Stretching zero-point energy of 1,1-dibromo-1,2,2,2-tetrafluoroethane

Consider the 7 bonds of 1,1-dibromo-1,2,2,2-tetrafluoroethane (SMILES FC(F)(F)C(F)(Br)Br), leaving out all other motion: 1 and 2 are C–Br (1.952 Å, a = 1.61 Å⁻¹); 3 is C–C (1.558 Å, a = 1.78 Å⁻¹); 4 and 5 are C–F (1.333 Å, a = 2.12 Å⁻¹); 6 is C–F (1.329 Å, a = 2.11 Å⁻¹); 7 is C–F (1.339 Å, a = 2.14 Å⁻¹). With Δrᵢ a bond's extension and aᵢ its Morse parameter, let xᵢ = aᵢΔrᵢ ∈ ℝ, pᵢ = −i∂/∂xᵢ and yᵢ = 1 − exp(−xᵢ). Wilson's kinetic matrix and B3LYP/def2-SVP force constants, rounded and without couplings under 0.4%, give symmetric matrices g and f. In cm⁻¹, H = p·gp + y·fy, with

p·gp = 4.2(p₁² + p₂²) + 8.9p₃² + 10.3(p₄² + p₅²) + 10.2p₆² + 10.5p₇² − 2.6p₁p₂ − 2.8(p₁p₃ + p₂p₃) − 3.2(p₁p₇ + p₂p₇ + p₃p₇) − 3.6(p₃p₄ + p₃p₅) − 3.8p₃p₆ − 4p₄p₅ − 4.1(p₄p₆ + p₅p₆),
y·fy = 24800(y₁² + y₂²) + 32700y₃² + 37000(y₄² + y₅²) + 38200y₆² + 34500y₇² + 6700y₁y₂ + 3000(y₁y₃ + y₂y₃) + 440(y₁y₄ + y₂y₅) + 550(y₁y₅ + y₂y₄) + 690(y₁y₆ + y₂y₆) + 7700(y₁y₇ + y₂y₇) + 4600(y₃y₄ + y₃y₅) + 4500y₃y₆ + 3900y₃y₇ + 9500y₄y₅ + 9400(y₄y₆ + y₅y₆) + 680(y₄y₇ + y₅y₇) + 510y₆y₇.

Bound its lowest eigenvalue E. All claims are about this model, not about experiment.

Bounds, including any figure marked "at least", are rounded outwards (lower ones down, upper ones up); within lower bounds, ε and d·η/2 are rounded up. The percentages below come from the printed numbers.

Uncoupled, each bond would be a Morse oscillator with energy √(gᵢᵢfᵢᵢ) − gᵢᵢ/4, in all 2·321.688 + 537.247 + 2·614.758 + 621.662 + 599.247 = 3631.048. Since |2gᵢⱼpᵢpⱼ| ≤ ε(gᵢᵢpᵢ² + gⱼⱼpⱼ²) for ε = |gᵢⱼ|/√(gᵢᵢgⱼⱼ), and likewise for f, paying for the cross terms leaves the shares (0.22, 0.22, −0.202, 0.415, 0.415, 0.398, 0.352) of the gᵢᵢ and (0.649, 0.649, 0.637, 0.65, 0.65, 0.652, 0.649) of the fᵢᵢ. With a share that is negative, this way of separating the bonds gives no useful bound.

Completing a square with any vector field F(x) gives p·gp ≥ div F − F·g⁻¹F. Take F = N(y − η) for a matrix N with diagonal d, so that div F = Σdᵢ(1 − yᵢ), and put η = f⁻¹d/2. What remains is a quadratic form, and

E ≥ tr N − d·η/2 whenever f − Nᵀg⁻¹N ⪰ 0.

For N = diag(140.8, 140.8, 207.5, 422.3, 422.3, 420.2, 372.4) that matrix has the pivots 17000, 16900, 22800, 13400, 12000, 9550, 23.4, and E ≥ 2126.3 − 4.08. The choice N = √(gf) makes the matrix vanish. Its trace is half the sum of the harmonic frequencies 412.5, 686.9, 871.1, 1162.1, 1249.4, 1259.6, 1277.6, which before their rounding is at least 3459.63. It has d = (291.61, 291.61, 504.11, 593.25, 593.25, 599.60, 586.21) and η = (0.00372, 0.00372, 0.00568, 0.00602, 0.00602, 0.00592, 0.00718), whose unrounded values give d·η/2 ≤ 9.97.

From above, take the product of exp(−bᵢ(1 − mᵢ)xᵢ + bᵢyᵢ), with b = (76.84, 76.84, 60.61, 59.94, 59.94, 61.2, 57.32) and means ⟨y⟩ = m = (0.00423, 0.00423, 0.00613, 0.00625, 0.00625, 0.00615, 0.00726). Its energy is 1811.89 (kinetic) + 1811.84 (variances) + 10.98 (m·fm). Ritz's method multiplies it by polynomials in y. Each distance below is to the best opposite bound, 3449.66 or 3450.62, relative to the anharmonic correction 9.97.

method | bound | distance | time
N diagonal | ≥ 2122.22 | 13300% | 30 ms
N on bonds that meet (31 entries) | ≥ 3423.1 | 276% | 60 ms
N full (49 entries) | ≥ 3449.66 | 9.6% | 20 ms
degree 0 (1 function) | ≤ 3634.8 | 1860% | 60 ms
degree 2 (36 functions) | ≤ 3483.1 | 335% | 70 ms
degree 4 (330 functions) | ≤ 3457.2 | 76% | 80 ms
degree 6 (1716 functions) | ≤ 3451.9 | 22% | 200 ms
degree 8 (6435 functions) | ≤ 3450.62 | 9.6% | 500 ms

So 3449.66 ≤ E ≤ 3450.62 for 1,1-dibromo-1,2,2,2-tetrafluoroethane, and the uncoupled value is too high by at least 180.

Forcing some entries of N to zero, and maximizing its trace again, shows what the 5 kinds of pair with the largest |NᵢⱼNⱼᵢ| are worth; the loss is the fall in the lower bound. Couplings are relative to the geometric mean of the diagonal, and the correlation of the y's is the Ritz state's.

pairs | bonds | in g | in f | correlation | loss
(3,6) | C–C, C–F | −0.199 | 0.064 | −0.134 | 89
(1,3) (2,3) | C–Br, C–C | −0.229 | 0.053 | −0.152 | 150
(3,4) (3,5) | C–C, C–F | −0.188 | 0.066 | −0.129 | 130
(1,2) | C–Br, C–Br | −0.310 | 0.135 | −0.252 | 91
(3,7) | C–C, C–F | −0.166 | 0.058 | −0.110 | 64

Gaps and ratios use the printed bounds unless stated. Intermediate decimals and uncertified values are each rounded from full precision. The final lower bound is that of the full N, kept to eight decimals.